Lower bounds from spin-reflection positivity for a C₁₂H₁₂ hydrocarbon with one square in the Hubbard model

The molecule is C₁₂H₁₂, with the SMILES C=CC(=C)C1=CC=C1C(=C)C=C. Its 12 carbons, numbered in that order, have one π orbital each, and the 12 bonds are 1–2–3–4, 5–6–7–8–9–10, 11–12, 3–5, 5–8 and 9–11. The Hamiltonian is H = −t Σ hᵢⱼ + U Σ nᵢ↑nᵢ↓, where hᵢⱼ = Σσ (c†ᵢσ cⱼσ + h.c.) hops along a bond. Here t = 1 and U = 4, so energies are in units of t.

E(M) is the lowest energy of this finite lattice model with 12 π electrons and Sᶻ = M, that is, with total spin at least M. We certify these energies and the spin gap.

Bounds are rounded outwards (lower ones down, upper ones up), unless marked ≈. Differences and percentages come from the printed numbers, and errors marked < are rounded up.

Atoms 1, 3, 6, 8, 10 and 11 form one sublattice, against six in the other, and we start from half the difference, M = 0. Exchange particles and holes for the down spins, with a sign on one sublattice. A state becomes a 924×924 matrix W, indexed by the occupations a of six up electrons and b of six down holes. H acts as L(W) = TW + WT + D∘W, where T is the spinless hopping, ∘ multiplies entries, and D(a, b) = 24 − 4a·b. The cross term is minus a Gram matrix.

Replacing a Hermitian W by |W| can't raise that term and changes no other, so some lowest state has W₀ ⪰ 0 (Lieb). If W ≻ 0 and L(W) ⪰ eW, then E(0) tr(W₀W) = tr(W₀L(W)) ≥ e tr(W₀W). This matrix form of Barta's bound needs only 924×924 factorizations for 853,776 amplitudes. The Hückel levels are ±2.396, ±1.787, ±1.448, ±0.725, ±0.668 and 0 (twice). W = 1 has L(W) = 2T, so the lowest six give e ≈ 2×(−7.024) = −14.048. The best determinant found gives −5.42983 and a converged Lanczos vector −6.62429. Errors below are measured from the latter, as shares of the correlation energy between the two, 1.19446.

The matrix exp(−βT) is a projected spin-density-wave state, and multiplying its entries by exp(−gD), a Gutzwiller factor, keeps it positive. With tr W² = 1 and δ = 10⁻⁷ added to the diagonal, the largest e and the Rayleigh quotient bracket E(0) (a dash is below −100):

β | g = 0 | g = 0.05 | g = 0.1 | g = 0.2 | g = 0.3
0.3 | [−8.5, −5.0] | [−9.2, −4.5] | [−9.8, −4.0] | [−11.0, −2.9] | [−11.9, −2.1]
0.5 | [−21, −5.70] | [−7.9, −5.67] | [−8.2, −5.3] | [−9.6, −4.3] | [−10.8, −3.2]
0.7 | [−62, −5.5] | [−18, −5.94] | [−7.42, −5.97] | [−8.7, −5.2] | [−10.0, −4.0]
1.5 | [–, −3.9] | [−52, −5.2] | [−20, −6.01] | [−8.6, −6.28] | [−9.0, −5.4]
3 | [–, −2.9] | [−72, −4.5] | [−32, −5.5] | [−15.1, −6.29] | [−11.8, −5.66]
10 | [–, −2.7] | [−90, −4.2] | [−54, −5.3] | [−36, −6.20] | [−33, −5.65]

The best lower bound here, at β = 0.7 and g = 0.1, errs by 67%, and the best upper bound, at β = 3 and g = 0.2, by 28%. The latter state's own lower bound is worse than that of W = 1. Lanczos vectors grown from W = 1 needn't be positive, so δ is tuned for their lower bounds.

steps | least eigenvalue of W | δ | E(0) ≥ | error | E(0) ≤ | error
4 | −0.02 | 0.03 | −8.61 | 166% | −5.545 | 90%
8 | −0.008 | 0.03 | −8.69 | 173% | −6.354 | 23%
12 | −0.009 | 0.1 | −11.20 | 383% | −6.583 | 3.5%
16 | −0.009 | 0.1 | −11.46 | 405% | −6.6196 | 0.39%
24 | −2×10⁻⁴ | 0.001 | −9.30 | 224% | −6.62425 | 0.0033%
32 | 10⁻⁶ | 3×10⁻⁵ | −6.76 | 11% | −6.62429 | <0.0009%

After 95 Lanczos steps, W's eigenvalues begin 0.496, 0.491, 0.223, 0.215 and 0.215, and two of the 924 are below 10⁻⁷. With δ = 10⁻⁹ it proves −6.62432 ≤ E(0) ≤ −6.62429, in 14 s. Other sectors go the same way.

M | size of W | free electrons | E(M) ≥ | E(M) ≤ | E(M) − E(M − 1)
0 | 924 | −14.048 | −6.6244 | −6.6242 | –
1 | 792 | −14.048 | −6.4304 | −6.4303 | [0.1938, 0.1941]
2 | 495 | −12.712 | −5.8493 | −5.8492 | [0.5810, 0.5812]
3 | 220 | −11.262 | −5.2157 | −5.2156 | [0.6335, 0.6337]
4 | 66 | −8.366 | −3.8774 | −3.8773 | [1.3382, 1.3384]
5 | 12 | −4.792 | −2.2294 | −2.2293 | [1.6479, 1.6481]
6 | 1 | 0.000 | 0.0000 | 0.0000 | [2.2293, 2.2294]

So the ground state is a singlet, and the lowest state of higher spin is 0.1938 to 0.1941 above it, against 0.000 for free electrons.